Blume–Capel model on the hexagonal lattice of chains, with J₁, J₂, J₃, h and D

The infinite hexagonal lattice of chains consists of the integer points (x, y, z), with metric R² = 3x² + 3xy + 3y² + 2z². Each site has a spin S = 0 or ±1, and H = Σ J SᵢSⱼ + Σ D Sᵢ² − Σ h Sᵢ, counting each pair once, with couplings labelled by symmetry class.

class | R² | example | pairs per site
1 | 2 | (0,0,0) to (0,0,1) | 1
2 | 3 | (0,0,0) to (1,0,0) | 3
3 | 5 | (0,0,0) to (1,0,1) | 6

Bound the ground-state energy per site, E₀, for (J₁, J₂, J₃, h, D) = (5, 3, 2, 29, 13), (6, 1, 1, 30, 4), (3, 2, 2, 37, 1) and (8, 5, 3, 28, 1).

With spatial averages M = ⟨S⟩, Q = ⟨S²⟩ and C = ⟨SᵢSⱼ⟩, the energy per site is E = J₁C₁ + 3J₂C₂ + 6J₃C₃ − hM + DQ. An inequality that holds in every state of a small cluster can be averaged over all the cluster's symmetry images. That makes it a linear constraint on these moments in any configuration, periodic or not. Below, a, b, c, … are the values on a cluster's sites, in order, and brackets give the classes of their pairs. Each step adds a constraint that the last optimum violates, and minimizes E again. The steps were picked from a wider search, with the final certificate known.

For (5, 3, 2, 29, 13), E = −29M + 13Q + 5C₁ + 9C₂ + 12C₃. Term by term, E ≥ −55 at the moments (M, Q, C₁, C₂, C₃) = (1, 0, −1, −1, −1).
On the site a (0,0,0), the integer N = a has ⟨N⟩ = M and ⟨N²⟩ = Q, so N(N−1) ≥ 0 gives L₁ = −M + Q ≥ 0. It was −1 at the last optimum; now linear programming gives E ≥ −42 at (1, 1, −1, −1, −1).
On (0,0,0), (1,0,1) [in class 3], (a+b−1)(a+b−2) ≥ 0 gives L₂ = 1 − 3M + Q + C₃ ≥ 0. It was −2; now E ≥ −26 at (0, 0, −1, −1, −1).
On (0,0,0), (1,0,0) [in class 2], (a+b)(a+b−1) ≥ 0 gives L₃ = −M + Q + C₂ ≥ 0. It was −1; now E ≥ −59/3 at (1/3, 1, −1, −2/3, −1).
On the sites of L₂, (a+b)(a+b−1) ≥ 0 gives L₄ = −M + Q + C₃ ≥ 0. It was −1/3; now E ≥ −17 at (1/2, 1, −1, −1/2, −1/2).
On (0,0,0), (0,0,1) [in class 1], (a+b)(a+b−1) ≥ 0 gives L₅ = −M + Q + C₁ ≥ 0. It was −1/2; now E ≥ −29/2 at (1/2, 1, −1/2, −1/2, −1/2).
On the tetrahedron a (0,0,0), b (0,1,0), c (0,0,1), d (1,0,1) [ac in class 1; ab, cd in 2; ad, bc, bd in 3], N = a+b+c+d has ⟨N⟩ = 4M and ⟨N²⟩ = 4Q + 2C₁ + 4C₂ + 6C₃, so (N−1)(N−2) ≥ 0 gives L₆ = 1 − 6M + 2Q + C₁ + 2C₂ + 3C₃ ≥ 0. It was −3; now E ≥ −4 at (1, 1, 0, 0, 1).
On the rectangle a (0,0,0), b (1,0,0), c (0,0,1), d (1,0,1) [ac, bd in 1; ab, cd in 2; ad, bc in 3], N = a+b+c+d has ⟨N⟩ = 4M and ⟨N²⟩ = 4Q + 4C₁ + 4C₂ + 4C₃, so (N−1)(N−2) ≥ 0 gives L₇ = 1 − 6M + 2Q + 2C₁ + 2C₂ + 2C₃ ≥ 0. It was −1, but (1/4, 1/4, 0, 0, 0) still reaches −4.
On a (0,0,0), b (1,0,0), c (0,1,0), d (0,0,1), e (1,0,1) [ad, be in 1; ab, ac, bc, de in 2; ae, bd, cd, ce in 3], N = a+b+c+d+e has ⟨N⟩ = 5M and ⟨N²⟩ = 5Q + 4C₁ + 8C₂ + 8C₃, so (N−1)(N−2) ≥ 0 gives L₈ = 2 − 15M + 5Q + 4C₁ + 8C₂ + 8C₃ ≥ 0. It was −1/2; now E ≥ −23/6 at (1/3, 1/3, 0, 1/6, 0).
The certificate is E + 23/6 = (14/3)L₁ + (1/3)L₅ + 3L₆ + (1/6)L₇ + (1/3)L₈, in which no term is negative. From above, a search of periodic cells suggests S = +1 where 4x − 4y + 3z ≡ 0, 2, 4, 6 mod 12; otherwise S = 0 (12-site cell). Per cell SᵢSⱼ sums to 0 over 12, 6 over 36 and 0 over 72 pairs, which matches the optimum, so E₀ = −23/6.
Relative to the ordering energy (a uniformly random configuration’s energy minus this one’s), 26/3 + 23/6 = 25/2, the gap went 409%, 305%, 177%, 127%, 105%, 85%, 1.3%, 1.3%, 0, and dropping one constraint reopens it to 7.3% (L₁), 5.3% (L₆), 1.3% (L₇) or 1.3% (L₈). Dropping just L₅ costs nothing. For general couplings the multipliers are (12J₂ + h + 5D − 6J₁ − 36J₃)/6 on L₁, (3J₁ − 6J₂ + 18J₃ − 2h + 2D)/3 on L₅, 6J₃ − 3J₂ on L₆, (3J₂ − 36J₃ + 4h − 4D)/6 on L₇ and (6J₂ − h + D)/6 on L₈. Varying h alone, the proof holds for 115/4 ≤ h ≤ 59/2.

For (6, 1, 1, 30, 4), E = −30M + 4Q + 6C₁ + 3C₂ + 6C₃. With L₁ to L₈, E ≥ −37/2 at (1, 1, 0, 1/2, 1).
On the sites of L₅, −a − b + ab ≥ −1 in all 3² states, so L₉ = 1 − 2M + C₁ ≥ 0. It was −1; now E ≥ −101/7 at (6/7, 1, 5/7, −1/7, 4/7).
On the sites of L₂, −a − b + ab ≥ −1 in all 3² states, so L₁₀ = 1 − 2M + C₃ ≥ 0. It was −1/7; now E ≥ −14 at (1, 1, 1, 0, 1).
On the sites of L₆, N = a+b+c+d has ⟨N⟩ = 4M and ⟨N²⟩ = 4Q + 2C₁ + 4C₂ + 6C₃, so (N−2)(N−3) ≥ 0 gives L₁₁ = 3 − 10M + 2Q + C₁ + 2C₂ + 3C₃ ≥ 0. It was −1; now E ≥ −25/2 at (1, 1, 1, 1/2, 1).
On the sites of L₈, N = a+b+c+d+e has ⟨N⟩ = 5M and ⟨N²⟩ = 5Q + 4C₁ + 8C₂ + 8C₃, so (N−3)(N−4) ≥ 0 gives L₁₂ = 12 − 35M + 5Q + 4C₁ + 8C₂ + 8C₃ ≥ 0. It was −2; now E ≥ −71/6 at (2/3, 2/3, 1/3, 1/2, 1/3).
The certificate is E + 71/6 = 2L₁ + (9/2)L₉ + (17/6)L₁₀ + (1/6)L₁₁ + (1/3)L₁₂. Take S = 0 where 2x − 2y + 3z ≡ 0, 2 mod 6; otherwise S = +1 (6-site cell). Per cell SᵢSⱼ sums to 2 over 6, 9 over 18 and 12 over 36 pairs, which matches the optimum, so E₀ = −71/6.
Relative to the ordering energy, 8/3 + 71/6 = 29/2, the gap went 46%, 18%, 15%, 4.6%, 0, and dropping one constraint reopens it to 25% (L₉), 1.6% (L₁₀), 0.21% (L₁₁) or 4.6% (L₁₂). Dropping just L₁ costs nothing. As C₂ = 1/2 − L₁ − (1/2)L₉ − (3/2)L₁₀ + (1/2)L₁₁, any configuration within ε of E₀ has 1/2 − (9/17)ε ≤ C₂ ≤ 1/2 + 3ε.

For (3, 2, 2, 37, 1), E = −37M + Q + 3C₁ + 6C₂ + 12C₃. With L₁ to L₁₂, E ≥ −137/8 at (1/2, 1, 0, 1/16, 0).
On a (0,0,0), b (1,0,0), c (0,1,0), d (0,0,1), e (1,0,1), f (0,1,1) [ad, be, cf in 1; ab, ac, bc, de, df, ef in 2; ae, af, bd, bf, cd, ce in 3], N = a+b+c+d+e+f has ⟨N⟩ = 6M and ⟨N²⟩ = 6Q + 6C₁ + 12C₂ + 12C₃, so (N−3)(N−4) ≥ 0 gives L₁₃ = 2 − 7M + Q + C₁ + 2C₂ + 2C₃ ≥ 0. It was −3/8; now E ≥ −118/7 at (5/7, 1, 3/7, 5/14, 3/7).
On the sites of L₃, −a − b + ab ≥ −1 in all 3² states, so L₁₄ = 1 − 2M + C₂ ≥ 0. It was −1/14; now E ≥ −50/3 at (2/3, 1, 1/3, 1/3, 1/3).
The certificate is E + 50/3 = (4/3)L₉ + (26/3)L₁₀ + (5/3)L₁₃ + (8/3)L₁₄ + (2/3)(1 − Q). Take S = −1 where 2x − 2y + 3z ≡ 0 mod 6; otherwise S = +1 (6-site cell). Per cell SᵢSⱼ sums to 2 over 6, 6 over 18 and 12 over 36 pairs, which matches the optimum, so E₀ = −50/3.
Relative to the ordering energy, 2/3 + 50/3 = 52/3, the gap went 2.6%, 1.1%, 0, and dropping one constraint reopens it to 1.1% (L₉), 13% (L₁₀), 2.6% (L₁₃) or 1.1% (L₁₄). The simpler choice of S = 0 where x − y ≡ 0 mod 3; otherwise S = +1 (3-site cell) has moments (2/3, 2/3, 2/3, 1/3, 1/3), so the certificate's nonzero terms are L₉ = 1/3 and 1 − Q = 1/3, and it lies (4/3)·(1/3) + (2/3)·(1/3) = 2/3 above the lower bound.

For (8, 5, 3, 28, 1), E = −28M + Q + 8C₁ + 15C₂ + 18C₃. With L₁ to L₁₄, E ≥ −236/15 at (−13/15, 1, −1, −1, −1).
On the tetrahedron a (0,0,0), b (0,1,0), c (0,0,1), d (1,0,1), add these lines, whose means follow the arrows:
  −(a + b + c + d) → −4M
  ac → C₁
  ab + cd → 2C₂
  ad + bc + bd → 3C₃
Over 3⁴ states the least sum is −2, so L₁₅ = 2 − 4M + C₁ + 2C₂ + 3C₃ ≥ 0. It was −8/15; now E ≥ −180/13 at (−7/13, 1, −1, −1, −5/13).
On the sites of L₁₃, N = a+b+c+d+e+f has ⟨N⟩ = 6M and ⟨N²⟩ = 6Q + 6C₁ + 12C₂ + 12C₃, so (N−1)(N−2) ≥ 0 gives L₁₆ = 1 − 9M + 3Q + 3C₁ + 6C₂ + 6C₃ ≥ 0. It was −32/13; now E ≥ −12 at (1/3, 1, −1/3, 1/3, −1/3).
The certificate is E + 12 = (1/2)L₉ + (3/2)L₁₀ + (3/2)L₁₅ + 2L₁₆ + 5(1 − Q). Take S = −1 where 2x − 2y + 3z ≡ 0, 2 mod 6; otherwise S = +1 (6-site cell). Per cell SᵢSⱼ sums to −2 over 6, 6 over 18 and −12 over 36 pairs, which matches the optimum, so E₀ = −12.
Relative to the ordering energy, 2/3 + 12 = 38/3, the gap went 29%, 15%, 0, and dropping one constraint reopens it to 1.3% (L₉), 0.99% (L₁₀), 3.9% (L₁₅) or 15% (L₁₆). For general couplings the multipliers are (2J₁ − 3J₂)/2 on L₉, (3J₂ + 2h − 4J₁ − 12J₃)/2 on L₁₀, (4J₁ − 9J₂ + 24J₃ − 2h)/2 on L₁₅, (6J₂ + h − 2J₁ − 12J₃)/3 on L₁₆ and 6J₂ + h − 2J₁ − 12J₃ − D on (1 − Q). Varying h alone, the proof holds for 53/2 ≤ h ≤ 59/2.

The searches whose results were kept took 0.7 s.